Completing the square for a particle on the 4-sphere

(a) A particle on the unit 4-sphere has H = −∇² + V with V = 2 cos θ + 4 cos²θ (ħ²/2m = 1), where θ is the angle from a pole. E₀ is its lowest energy. Bound E₀ from below by factorizing H, and from above by a trial state.
(b) As in (a), with V = 4 cos θ + 4 cos²θ.

Bounds are rounded outwards (lower ones down, upper ones up). Gaps, and the percentages by which bounds miss, come from the rounded numbers as printed.

(a) The ground state has no node, so work among functions of θ alone. Here ∇²ψ = ψ″ + 3ψ′ cot θ, with weight sin³θ. With c = cos θ ∈ [−1, 1], V = 4c² + 2c.

For real W(θ), integrating ‖ψ′ + Wψ‖² by parts gives H = A†A + U, with A = d/dθ + W and U = V + div W − W², where div W = W′ + 3W cot θ. As A†A ≥ 0, E₀ ≥ inf U, and a number lies under U if the difference can be written with no negative term.

With W = ac² sin θ, U = a²c⁶ − a²c⁴ + 6ac³ + 4c² + (2 − 2a)c, and inf U is largest near a = 0.516. For W = (c²/4) sin θ,
  div W = 3c³/2 − c/2 and W² = c⁴/16 − c⁶/16
  U = c⁶/16 − c⁴/16 + 3c³/2 + 4c² + 3c/2
  U + 1/4 = c⁶/16 − c⁴/16 + 3c³/2 + 4c² + 3c/2 + 1/4 = (9/4)(c + 1/3)² + c²(c + 1)[(c + 1)[(1/16)(c − 1)² + 1/16] + 11/8] + c²/4 ≥ 0
so E₀ ≥ −1/4 = −0.25.

With W = (bc + a) sin θ, U = b²c⁴ + 2abc³ + (a² − b² + 5b + 4)c² + (−2ab + 4a + 2)c − a² − b, and inf U is largest near a = −0.378 and b = −0.718. For W = (−18c/25 − 19/50) sin θ,
  div W = −18c²/5 − 38c/25 + 18/25 and W² = −324c⁴/625 − 342c³/625 + 187c²/500 + 342c/625 + 361/2500
  U = 324c⁴/625 + 342c³/625 + 13c²/500 − 42c/625 + 1439/2500
  U − 407/720 = (c − 1/6)²[(324/625)(c + 25/36)² + 1/625] + (1/300)(1 − c) ≥ 0
so E₀ ≥ 407/720 > 0.5652.

Upper bound. The mean energy of any trial state is at least E₀. Take ψ = 1 − c/2, so that ψ′ = (1/2) sin θ. Averaging over the normalized measure, ⟨cⁿ⁺²⟩/⟨cⁿ⟩ = (n + 1)/(n + 5) and odd moments vanish, so ⟨c²⟩ = 1/5 and ⟨c⁴⟩ = 3/35. Then
  norm = ⟨c²/4 − c + 1⟩ = 1/20 + 1 = 21/20
  kinetic = ⟨−c²/4 + 1/4⟩ = −1/20 + 1/4 = 1/5
  potential = ⟨c⁴ − 7c³/2 + 2c² + 2c⟩ = 3/35 + 2/5 = 17/35
and E₀ ≤ (1/5 + 17/35)/(21/20) = 32/49 < 0.6531.

A more flexible state does better. Take ψ = 1 − c/3 − c²/4, so that ψ′ = (c/2 + 1/3) sin θ. With ⟨c⁶⟩ = 1/21 as well,
  norm = ⟨c⁴/16 + c³/6 − 7c²/18 − 2c/3 + 1⟩ = 3/560 − 7/90 + 1 = 935/1008
  kinetic = ⟨−c⁴/4 − c³/3 + 5c²/36 + c/3 + 1/9⟩ = −3/140 + 1/36 + 1/9 = 37/315
  potential = ⟨c⁶/4 + 19c⁵/24 − 11c⁴/9 − 31c³/9 + 8c²/3 + 2c⟩ = 1/84 − 11/105 + 8/15 = 37/84
and E₀ ≤ (37/315 + 37/84)/(935/1008) = 2812/4675 < 0.6015.

So 0.5652 ≤ E₀ ≤ 0.6015, a gap of 4.3% of the zero-point energy (0.848). Numerically (uncertified) E₀ ≈ 0.59847. On the same scale the lower bounds −0.2500 and 0.5652 miss it by 100% and 3.9%, and the upper bounds 0.6531 and 0.6015 by 6.4% and 0.36%. In the numerical state, and for the last W, ⟨A†A⟩ makes up 2% of E₀ − 407/720 and ⟨U − 407/720⟩ the other 98%.

(b) With c = cos θ ∈ [−1, 1], V = 4c² + 4c.

With W = a sin θ, U = (a² + 4)c² + (4a + 4)c − a², and inf U is largest near a = −0.499. For W = −(1/2) sin θ,
  div W = −2c and W² = 1/4 − c²/4
  U = 17c²/4 + 2c − 1/4
  U + 1/2 = 17c²/4 + 2c + 1/4 = (17/4)(c + 4/17)² + 1/68 ≥ 0
so E₀ ≥ −1/2 = −0.5.

With W = (bc + a) sin θ, U = b²c⁴ + 2abc³ + (a² − b² + 5b + 4)c² + (−2ab + 4a + 4)c − a² − b, and inf U is largest near a = −0.730 and b = −0.692. For W = (−7c/10 − 37/50) sin θ,
  div W = −7c²/2 − 74c/25 + 7/10 and W² = −49c⁴/100 − 259c³/250 − 36c²/625 + 259c/250 + 1369/2500
  U = 49c⁴/100 + 259c³/250 + 697c²/1250 + c/250 + 381/2500
  U − 19/125 = (49/100)c²(c + 37/35)² + (1/100)(c + 1/5)² ≥ 0
so E₀ ≥ 19/125 = 0.152.

Upper bound. Take ψ = 1 − 2c/3, so that ψ′ = (2/3) sin θ. Averaging over the normalized measure, ⟨cⁿ⁺²⟩/⟨cⁿ⟩ = (n + 1)/(n + 5) and odd moments vanish, so ⟨c²⟩ = 1/5 and ⟨c⁴⟩ = 3/35. Then
  norm = ⟨4c²/9 − 4c/3 + 1⟩ = 4/45 + 1 = 49/45
  kinetic = ⟨−4c²/9 + 4/9⟩ = −4/45 + 4/9 = 16/45
  potential = ⟨16c⁴/9 − 32c³/9 − 4c²/3 + 4c⟩ = 16/105 − 4/15 = −4/35
and E₀ ≤ (16/45 − 4/35)/(49/45) = 76/343 < 0.222.

So 0.152 ≤ E₀ ≤ 0.222, a gap of 5.8% of the zero-point energy (1.21). Numerically (uncertified) E₀ ≈ 0.2080. On the same scale the lower bounds −0.500 and 0.152 miss it by 59% and 4.6%, and the upper by 1.2%. In the numerical state, and for the last W, ⟨A†A⟩ makes up 4% of E₀ − 19/125 and ⟨U − 19/125⟩ the other 96%.